Consistent marginals for the spin-(1, ½, 1) XXZ chain of linked triangles

Each cell n ∈ ℤ has spins aₙ, bₙ and cₙ of lengths 1, ½ and 1 (ħ = 1), and

H = Σₙ [aˣₙbˣₙ + aʸₙbʸₙ + bˣₙcˣₙ + bʸₙcʸₙ + aˣₙcˣₙ + aʸₙcʸₙ − 0.5 (aᶻₙbᶻₙ + bᶻₙcᶻₙ + aᶻₙcᶻₙ + cᶻₙaᶻₙ₊₁) + cˣₙaˣₙ₊₁ + cʸₙaʸₙ₊₁].

Bound the ground-state energy per cell, e, by requiring a cluster's density matrix to look translation invariant.

Gaps and percentages come from the printed, rounded numbers, unless stated otherwise.

On the consecutive sites a₁, b₁, c₁, a₂, b₂, c₂ (written a₁…c₂), sharing each term equally among its copies gives

K = (1/2) (aˣ₁bˣ₁ + aʸ₁bʸ₁ + aˣ₂bˣ₂ + aʸ₂bʸ₂ + bˣ₁cˣ₁ + bʸ₁cʸ₁ + bˣ₂cˣ₂ + bʸ₂cʸ₂ + aˣ₁cˣ₁ + aʸ₁cʸ₁ + aˣ₂cˣ₂ + aʸ₂cʸ₂) − (1/4) (aᶻ₁bᶻ₁ + aᶻ₂bᶻ₂ + bᶻ₁cᶻ₁ + bᶻ₂cᶻ₂ + aᶻ₁cᶻ₁ + aᶻ₂cᶻ₂) + cˣ₁aˣ₂ + cʸ₁aʸ₂ − (1/2) cᶻ₁aᶻ₂,

whose translates add up to H. The lowest sectors of K begin at −2.27251 for total Sᶻ = 0 (70 states), −2.258 for ±1 (61) and −2.261 for ±2 (40). So e ≥ −2.27251 (bounds are verified and rounded outwards). Averaged over translations, the true state has the same reduced density matrix (marginal) on a₁b₁c₁ and a₂b₂c₂, and minimizing ⟨K⟩ under that condition raises the bound to −2.26293. To see what matters, each row below requires one more operator to have the same mean on all its copies in the cluster. Each was picked for its gain and simplicity, from up to 13 tried at that step.

operator | copies' means in the previous optimal density matrix | e ≥ | part of the full gain so far | lost if only this row is dropped (from unrounded values)
aᶻₙbᶻₙ | 0.098, 0.021 | −2.27062 | 20% | 13%
aˣₙbˣₙ(cᶻₙ)² + aʸₙbʸₙ(cᶻₙ)² | −0.06, 0.03 | −2.26669 | 61% | 2%
bᶻₙcᶻₙ | 0.029, 0.041 | −2.26633 | 65% | 12%
(aᶻₙ)² | 0.428, 0.450 | −2.26600 | 68% | 3%
{bₙ·aₙ, aₙ·cₙ} (anticommutator) | 0.001, −0.076 | −2.26556 | 73% | under 0.1%
(cᶻₙ)² | 0.451, 0.430 | −2.26513 | 77% | 5%
{aₙ·cₙ, cₙ·bₙ} (anticommutator) | −0.041, −0.024 | −2.26503 | 78% | 1%

The multipliers of these conditions add terms that cancel between translates. Rounded, they give the certificate

K′ = 0.5 (aˣ₁bˣ₁ + aʸ₁bʸ₁) + 0.5 (aˣ₂bˣ₂ + aʸ₂bʸ₂) + 0.5 (bˣ₁cˣ₁ + bʸ₁cʸ₁) + 0.5 (bˣ₂cˣ₂ + bʸ₂cʸ₂) + 0.5 (aˣ₁cˣ₁ + aʸ₁cʸ₁) + 0.5 (aˣ₂cˣ₂ + aʸ₂cʸ₂) − 0.148 aᶻ₁bᶻ₁ − 0.352 aᶻ₂bᶻ₂ − 0.399 bᶻ₁cᶻ₁ − 0.101 bᶻ₂cᶻ₂ − 0.25 aᶻ₁cᶻ₁ − 0.25 aᶻ₂cᶻ₂ + cˣ₁aˣ₂ + cʸ₁aʸ₂ − 0.5 cᶻ₁aᶻ₂ − 0.037 [aˣ₁bˣ₁(cᶻ₁)² + aʸ₁bʸ₁(cᶻ₁)²] + 0.037 [aˣ₂bˣ₂(cᶻ₂)² + aʸ₂bʸ₂(cᶻ₂)²] − 0.043 (aᶻ₁)² + 0.043 (aᶻ₂)² + 0.004 {b₁·a₁, a₁·c₁} − 0.004 {b₂·a₂, a₂·c₂} + 0.05 (cᶻ₁)² − 0.05 (cᶻ₂)² − 0.013 {a₁·c₁, c₁·b₁} + 0.013 {a₂·c₂, c₂·b₂}.

The lowest sectors of K′ begin at −2.265071 for total Sᶻ = 0, −2.261 for ±1 and −2.251 for ±2. So e ≥ −2.26508. The last row's −2.26503 uses the multipliers before rounding, and the full −2.26293 uses all the conditions, in separate certificates.

Matrix-product states of bond dimension χ give e ≤ −2.188 (χ = 2), −2.203 (χ = 4), −2.205 (χ = 8) and −2.206 (χ = 16 to 32). The best product state found has −2.1250, so the correlation energy is about 0.0810. The table's three lower bounds impose no condition, equal means for the terms of H, and equal marginals. The gap from the third to −2.206 is given relative to the correlation energy.

best cluster tried of each length | states | no condition | terms of H | marginals | gap | time
a₁…a₂ | 54 | −2.305 | −2.305 | −2.301 | 117% | 0.4 s
c₁…a₃ | 162 | −2.2654 | −2.2654 | −2.264 | 72% | 0.09 s
a₁…c₂ | 324 | −2.27251 | −2.268 | −2.26293 | 70% | 0.2 s
a₁…a₃ | 972 | −2.260 | −2.246 | −2.242 | 44% | 2 s

Hence −2.242 ≤ e ≤ −2.206. The lower bound comes from the marginals on a₁…a₃, by a separate certificate that is not printed. On a₁…a₃, operators outside H close 10% of the gap left at −2.246.

uncertified mean (a selection) | optimum on 6 spins | on 7 | trial state
aˣₙbˣₙ + aʸₙbʸₙ | −0.088 | −0.094 | −0.093
bˣₙcˣₙ + bʸₙcʸₙ | −0.088 | −0.076 | −0.093
aˣₙcˣₙ + aʸₙcʸₙ | −1.039 | −1.020 | −0.972
aᶻₙbᶻₙ | 0.029 | 0.040 | 0.042
bᶻₙcᶻₙ | 0.029 | 0.041 | 0.042
aᶻₙcᶻₙ | −0.130 | −0.110 | −0.082
cˣₙaˣₙ₊₁ + cʸₙaʸₙ₊₁ | −1.183 | −1.146 | −1.111
cᶻₙaᶻₙ₊₁ | −0.198 | −0.159 | −0.129

The optimum has entropy under 0.01 bits on a₁…c₂ but 2.77 on a₁b₁c₁, a drop that no translation-invariant state can have. On a₁…a₃ the drop is 1.3 bits.

With coefficient g on O = aᶻₙbᶻₙ + bᶻₙcᶻₙ + aᶻₙcᶻₙ + cᶻₙaᶻₙ₊₁, equal marginals within a₁…a₃ and freshly optimized trial states with χ ≤ 16 give:

g | e ≥ | e ≤ | product state | gap | ⟨O⟩ at the optimum | in the trial state
−0.25 | −2.311 | −2.261 | −2.125 | 37% | −0.349 | −0.297
−0.5 | −2.242 | −2.206 | −2.1250 | 44% | −0.188 | −0.126
−0.75 | −2.314 | −2.298 | −2.281 | 94% | 1.186 | 1.390
−1 | −3.000021 | −2.999999 | −3.000000 | too little correlation energy | 3.000 | 3.000
−1.5 | −4.500002 | −4.499999 | −4.500000 | too little correlation energy | 3.000 | 3.000